Anticommuting sets for eight Pauli strings on four qubits

Each site has a spin ½ with Pauli matrices X, Y, Z, and a string is a product of these. Enclose the lowest eigenvalue E₀ of
  (a) H = 3X₁ − 3X₂ + 3Z₂ − 3X₁Z₂ + 3X₁Z₄ − Z₂Z₃ − 2X₁Y₂X₃ + 3Y₁X₂X₄
  (b) H = 2X₁ + 2X₂ − 2Z₂ − X₁Z₂ + 2X₁Z₄ − 2Z₂Z₃ + X₁Y₂X₃ − Y₁X₂X₄
  (c) H = 4X₁ − 2X₂ + 2Z₂ − 3X₁Z₂ − X₁Z₄ − Z₂Z₃ + X₁Y₂X₃ − 2Y₁X₂X₄

Bounds are rounded outwards (lower ones down, upper ones up). Percentages come from the rounded numbers as printed.

(a) Giving each term its own lowest eigenvalue, E₀ ≥ −21. These terms anticommute:
  X₁ with Y₁X₂X₄
  X₂ with Z₂, X₁Z₂, Z₂Z₃, X₁Y₂X₃
  Z₂ with X₁Y₂X₃, Y₁X₂X₄
  X₁Z₂ with X₁Y₂X₃
  Z₂Z₃ with Y₁X₂X₄
A sum Σ aP of mutually anticommuting strings squares to Σ a², so it is at least −√(Σ a²). Splitting the terms into such groups,
  −3X₂ − 3X₁Z₂ − 2X₁Y₂X₃ ≥ −√(9 + 9 + 4) = −√22
  3Z₂ + 3Y₁X₂X₄ ≥ −√(9 + 9) = −3√2
  3X₁ − Z₂Z₃ + 3X₁Z₄ ≥ −7 (term by term)
and E₀ ≥ −7 − 3√2 − √22 ≥ −15.9331.

Putting a = ⟨P⟩ gives Σ⟨P⟩² ≤ 1 on any such set. These inequalities can be added with weights, even where the sets overlap. The weighted sets
  5 × {X₂, Z₂, X₁Y₂X₃}
  6 × {X₂, X₁Z₂, X₁Y₂X₃}
  6 × {X₁, Y₁X₂X₄}
  1 × {Z₂, Y₁X₂X₄}
  2 × {Z₂Z₃, Y₁X₂X₄}
  5 × {X₁Z₄}
add up to 6⟨X₁⟩² + 11⟨X₂⟩² + 6⟨Z₂⟩² + 6⟨X₁Z₂⟩² + 5⟨X₁Z₄⟩² + 2⟨Z₂Z₃⟩² + 11⟨X₁Y₂X₃⟩² + 9⟨Y₁X₂X₄⟩² ≤ 25. By Cauchy–Schwarz, with each squared coupling divided by its coefficient in that sum,
  ⟨H⟩² ≤ 25·(9/6 + 9/11 + 9/6 + 9/6 + 9/5 + 1/2 + 4/11 + 9/9) = 2470/11,
so E₀ ≥ −14.9849.

For an upper bound, take these blocks side by side (unnormalized, with Z = 1 on ↑):
  |↑↑↑⟩ − i|↑↑↓⟩ + 5|↑↓↑⟩ − |↓↑↑⟩ − i|↓↑↓⟩ − 5|↓↓↑⟩ on sites 1, 2 and 4, with ⟨X₁⟩ = −25/27, ⟨X₂⟩ = 10/27, ⟨Z₂⟩ = −23/27, ⟨X₁Y₂⟩ = 0, ⟨X₁Z₂⟩ = 25/27, ⟨X₁Z₄⟩ = −1, ⟨Y₁X₂X₄⟩ = −10/27
  |↓⟩ on site 3, with ⟨X₃⟩ = 0, ⟨Z₃⟩ = −1
A term's mean is the product of its parts' means in the blocks. This gives ⟨H⟩ = 3·(−25/27) − 3·(10/27) + 3·(−23/27) − 3·(25/27) + 3·(−1) − (−23/27)·(−1) + 3·(−10/27) = −383/27 ≤ −14.1851.

Hence −14.9849 ≤ E₀ ≤ −14.1851, a gap of 5.6% of the trial energy's depth below the spectrum's mean (at 0). Numerically (uncertified) E₀ ≈ −14.6064, so the upper bound has 53% of the slack. In the numerical ground state the sets have Σ⟨P⟩² ≈ 0.89, 0.99, 0.99, 0.82, 0.88, 1.00. Equality in the bound would need, among other things, ⟨Y₁X₂X₄⟩ ≈ −0.56, ⟨X₂⟩ ≈ 0.46 and ⟨Z₂⟩ ≈ −0.83, where that state has −0.44, 0.41 and −0.79.

(b) Term by term, E₀ ≥ −13. Grouping the terms,
  2X₂ − 2Z₂ + X₁Y₂X₃ ≥ −√(4 + 4 + 1) = −3
  −2Z₂Z₃ − Y₁X₂X₄ ≥ −√(4 + 1) = −√5
  2X₁ − X₁Z₂ + 2X₁Z₄ ≥ −5 (term by term)
and E₀ ≥ −8 − √5 ≥ −10.2361.

The weighted sets
  2 × {X₂, Z₂, X₁Y₂X₃}
  1 × {X₂, X₁Z₂, X₁Y₂X₃}
  2 × {X₂, Z₂Z₃}
  2 × {X₁, Y₁X₂X₄}
  2 × {X₁Z₄}
add up to 2⟨X₁⟩² + 5⟨X₂⟩² + 2⟨Z₂⟩² + ⟨X₁Z₂⟩² + 2⟨X₁Z₄⟩² + 2⟨Z₂Z₃⟩² + 3⟨X₁Y₂X₃⟩² + 2⟨Y₁X₂X₄⟩² ≤ 9. By Cauchy–Schwarz,
  ⟨H⟩² ≤ 9·(4/2 + 4/5 + 4/2 + 1 + 4/2 + 4/2 + 1/3 + 1/2) = 957/10,
so E₀ ≥ −9.7827.

For an upper bound, take these blocks side by side:
  6|↑↑⟩ − i|↑↓⟩ − 6|↓↑⟩ − i|↓↓⟩ on sites 1 and 4, with ⟨X₁⟩ = −35/37, ⟨X₁Z₄⟩ = −1, ⟨Y₁X₄⟩ = −12/37
  7|↑↑⟩ − i|↑↓⟩ − 2|↓↑⟩ + 3i|↓↓⟩ on sites 2 and 3, with ⟨X₂⟩ = −34/63, ⟨Z₂⟩ = 37/63, ⟨Y₂X₃⟩ = 38/63, ⟨Z₂Z₃⟩ = 53/63
This gives ⟨H⟩ = 2·(−35/37) + 2·(−34/63) − 2·(37/63) − (−35/37)·(37/63) + 2·(−1) − 2·(53/63) + (−35/37)·(38/63) − (−12/37)·(−34/63) ≤ −8.0184.

Hence −9.7827 ≤ E₀ ≤ −8.0184, a gap of 22% of the trial energy's depth below the spectrum's mean (at 0). Numerically E₀ ≈ −8.1012, so the lower bound has 95% of the slack. In the ground state the sets have Σ⟨P⟩² ≈ 0.99, 0.96, 0.97, 0.96, 1.00. Equality in the bound would need, among other things, ⟨X₁Z₂⟩ ≈ 0.92, ⟨Z₂⟩ ≈ 0.92 and ⟨Z₂Z₃⟩ ≈ 0.92, where that state has −0.56, 0.59 and 0.83.

(c) Term by term, E₀ ≥ −16. Grouping the terms,
  4X₁ − 2Y₁X₂X₄ ≥ −√(16 + 4) = −2√5
  −2X₂ − 3X₁Z₂ + X₁Y₂X₃ ≥ −√(4 + 9 + 1) = −√14
  2Z₂ − Z₂Z₃ − X₁Z₄ ≥ −4 (term by term)
and E₀ ≥ −4 − 2√5 − √14 ≥ −12.2138.

The weighted sets
  2 × {X₂, Z₂, X₁Y₂X₃}
  3 × {X₂, X₁Z₂, X₁Y₂X₃}
  4 × {X₁, Y₁X₂X₄}
  1 × {Z₂Z₃, Y₁X₂X₄}
  1 × {X₁Z₄}
add up to 4⟨X₁⟩² + 5⟨X₂⟩² + 2⟨Z₂⟩² + 3⟨X₁Z₂⟩² + ⟨X₁Z₄⟩² + ⟨Z₂Z₃⟩² + 5⟨X₁Y₂X₃⟩² + 5⟨Y₁X₂X₄⟩² ≤ 11. By Cauchy–Schwarz,
  ⟨H⟩² ≤ 11·(16/4 + 4/5 + 4/2 + 9/3 + 1 + 1 + 1/5 + 4/5) = 704/5,
so E₀ ≥ −8√55/5 ≥ −11.8660.

For an upper bound, start from the state with X₁ = Z₂ = Z₃ = Z₄ = −1. With c = cos θ and s = sin θ, U = exp(iθG/2) has U†PU = cP + i·sPG if P anticommutes with G. Apply U in turn for
  G = X₁Y₂, c₁ = 24/25, s₁ = −7/25
  G = Z₁X₂X₄, c₂ = 24/25, s₂ = 7/25
  G = X₂X₃, c₃ = 40/41, s₃ = −9/41
Only products of the fixed strings have nonzero means in the starting state, so ⟨X₁⟩ = −c₂ = −24/25, ⟨X₂⟩ = −s₁ = 7/25, ⟨Z₂⟩ = −c₁c₂c₃ = −4608/5125, ⟨X₁Z₂⟩ = c₁c₃ = 192/205, ⟨X₁Z₄⟩ = 1, ⟨Z₂Z₃⟩ = c₁c₂ = 576/625, ⟨X₁Y₂X₃⟩ = c₁s₃ = −216/1025, ⟨Y₁X₂X₄⟩ = s₂ = 7/25. This gives ⟨H⟩ = 4·(−24/25) − 2·(7/25) + 2·(−4608/5125) − 3·(192/205) − 1 − 576/625 − 216/1025 − 2·(7/25) ≤ −11.7003.

Hence −11.8660 ≤ E₀ ≤ −11.7003, a gap of 1.4% of the trial energy's depth below the spectrum's mean (at 0). Numerically E₀ ≈ −11.7114, so the lower bound has 93% of the slack. In the ground state the sets have Σ⟨P⟩² ≈ 0.94, 1.00, 1.00, 0.91, 1.00. Equality in the bound would need, among other things, ⟨Y₁X₂X₄⟩ ≈ 0.37, ⟨X₂⟩ ≈ 0.37 and ⟨Z₂⟩ ≈ −0.93, where that state has 0.29, 0.32 and −0.89.